Partition function of an Ising antiferromagnet on a 3×4 square grid

Spins σ = ±1 on sites a to l have H = −ΣJσσ′ over 17 bonds.
J = −1: ab, ae, bc, cd, cg, dh, ef, ei, fj, gk, ij, kl
J = −2: bf, fg, gh, hl, jk
Bound ln Z at kT = 1.

Bounds are rounded outwards (lower ones down, upper ones up), and the gaps between them come from the printed numbers.

As a trial state, keep only the tree ae, bf, cg, dh, ef, fg, gh, gk, hl, ij, jk. Correlations multiply along it, with t₁ = tanh(1) = 0.7616 and t₂ = tanh(2) = 0.9640, so the other bonds' J⟨σσ⟩ are: ab via ef, t₁²t₂; bc via fg, t₁t₂²; cd via gh, t₁²t₂; ei via fgkj, t₁³t₂²; fj via gk, t₁t₂²; kl via gh, t₁t₂². Gibbs–Bogoliubov adds (2t₁²t₂ + 3t₁t₂² + t₁³t₂²)/T to 12 ln 2 + 6 ln cosh(1) + 5 ln cosh(2), so ln Z ≥ 21.197. Retuning the tree's correlations gives 22.757, with gk moving most, to −0.999.

If a random tree contains each bond with probability ρ, then H is the mean of tree models with couplings J/ρ, and convexity bounds ln Z from above. With the two trees
ab, ae, bf, cd, cg, fg, gh, gk, ij, jk, kl
ab, bc, bf, dh, ef, ei, fg, fj, gh, hl, jk
equally likely, ln Z ≤ 12 ln 2 + ln cosh(1) + (19/2) ln cosh(2) + (1/2) ln cosh(4) ≤ 22.993. Weighting all spanning trees by Π|J| makes ρ = |J| times the effective resistance: it runs from about 0.47 on gk to about 0.80 on hl. The unrounded values give 23.005.

Any n sites can hold Σρ ≤ n − 1, and within that limit the best ρ evens out |J|/ρ. Taking the densest part each time, and then contracting it, gives the bonds among f, g, h, j, k, l, with Σ|J| = 11 for five tree bonds; then bc, bf, cd, cg, dh, with Σ|J| = 6 for three tree bonds; then ab, ae, ef, ei, ij, with Σ|J| = 5 for three tree bonds. So ln Z ≤ 12 ln 2 + 5 ln cosh(11/5) + 3 ln cosh(2) + 3 ln cosh(5/3) ≤ 22.914, whatever the signs.

Splitting Z by the relative signs of some spins merges them into one, which feels the sum of their fields. Each line bounds one branch's ln Z with its own best ρ, after any constant ΣJσσ′/T among the merged spins.
f = i: field −2b − 2e − 2g − 2j; 11 ln 2 + 5 ln cosh(12/5) + 5 ln cosh(2) ≤ 22.825
f = −i: field −2b − 2g; 11 ln 2 + 8 ln cosh(2) + 2 ln cosh(1) ≤ 19.093
f = i = a: field −3b − 3e − 2g − 2j; 10 ln 2 + 2 ln cosh(3) + 5 ln cosh(12/5) + 2 ln cosh(2) ≤ 22.7754
f = i = −a: field −b − e − 2g − 2j; 10 ln 2 + 5 ln cosh(12/5) + 3 ln cosh(5/3) + ln cosh(1) ≤ 18.9663
f = −i = a: field −3b − e − 2g; 10 ln 2 + ln cosh(3) + 7 ln cosh(2) + ln cosh(1) ≤ 18.9497
f = −i = −a: field −b + e − 2g; 10 ln 2 + 5 ln cosh(2) + 3 ln cosh(5/3) + ln cosh(1) ≤ 17.0160
f = i = a = k: field −3b − 3e − 3g − 4j − l; 9 ln 2 + ln cosh(4) + 3 ln cosh(3) + 2 ln cosh(5/2) + 2 ln cosh(2) ≤ 22.751
f = i = a = −k: field −3b − 3e − g + l; 9 ln 2 + 2 ln cosh(3) + 5 ln cosh(2) ≤ 17.482
f = i = −a = k: field −b − e − 3g − 4j − l; 9 ln 2 + ln cosh(4) + ln cosh(3) + 2 ln cosh(5/2) + 3 ln cosh(5/3) + ln cosh(1) ≤ 18.942
f = i = −a = −k: field −b − e − g + l; 9 ln 2 + 3 ln cosh(2) + 3 ln cosh(5/3) + ln cosh(1) ≤ 13.673
f = −i = a = k: field −3b − e − 3g − 2j − l; 9 ln 2 + 2 ln cosh(3) + 2 ln cosh(5/2) + 3 ln cosh(2) + ln cosh(1) ≤ 18.893
f = −i = a = −k: field −3b − e − g + 2j + l; 9 ln 2 + ln cosh(3) + 6 ln cosh(2) + ln cosh(1) ≤ 16.932
f = −i = −a = k: field −b + e − 3g − 2j − l; 9 ln 2 + ln cosh(3) + 2 ln cosh(5/2) + ln cosh(2) + 3 ln cosh(5/3) + ln cosh(1) ≤ 16.960
f = −i = −a = −k: field −b + e − g + 2j + l; 9 ln 2 + 4 ln cosh(2) + 3 ln cosh(5/3) + ln cosh(1) ≤ 14.998
The table sums Z over these branches and those of further splits, giving each its own retuned tree for the lower bound. The spins are picked greedily for the upper bound, in an untimed search. Gaps are relative to ln Z − 12 ln 2, which by enumeration is 14.450.
spins merged | ln Z ≥ | ln Z ≤ | gap | time
fi | 22.762 | 22.849 | 0.60% | 0.09 s
fia | 22.764 | 22.822 | 0.40% | 0.2 s
fiak | 22.765 | 22.805 | 0.28% | 0.3 s
fiakh | 22.765 | 22.788 | 0.16% | 0.5 s
fiakhc | 22.768 | 22.769 | 0.0069% | 0.09 s

Of six rings of 4 bonds, none is frustrated. Enumeration gives the levels −22 (×2), −18 (×6), −16 (×14), −14 (×24), … and ln Z = 22.768. Bethe's choice ρ = 1 gives 20.148, which the bounds already show to be too low. At other temperatures, without branching, ln Z is bounded as follows.
T | tree ≥ | exact | reweighted ≤
4 | 9.17 | 9.35 | 9.66
2 | 12.40 | 12.62 | 13.12
1/2 | 44.69 | 44.69 | 44.70
1/4 | 88.69 | 88.69 | 88.70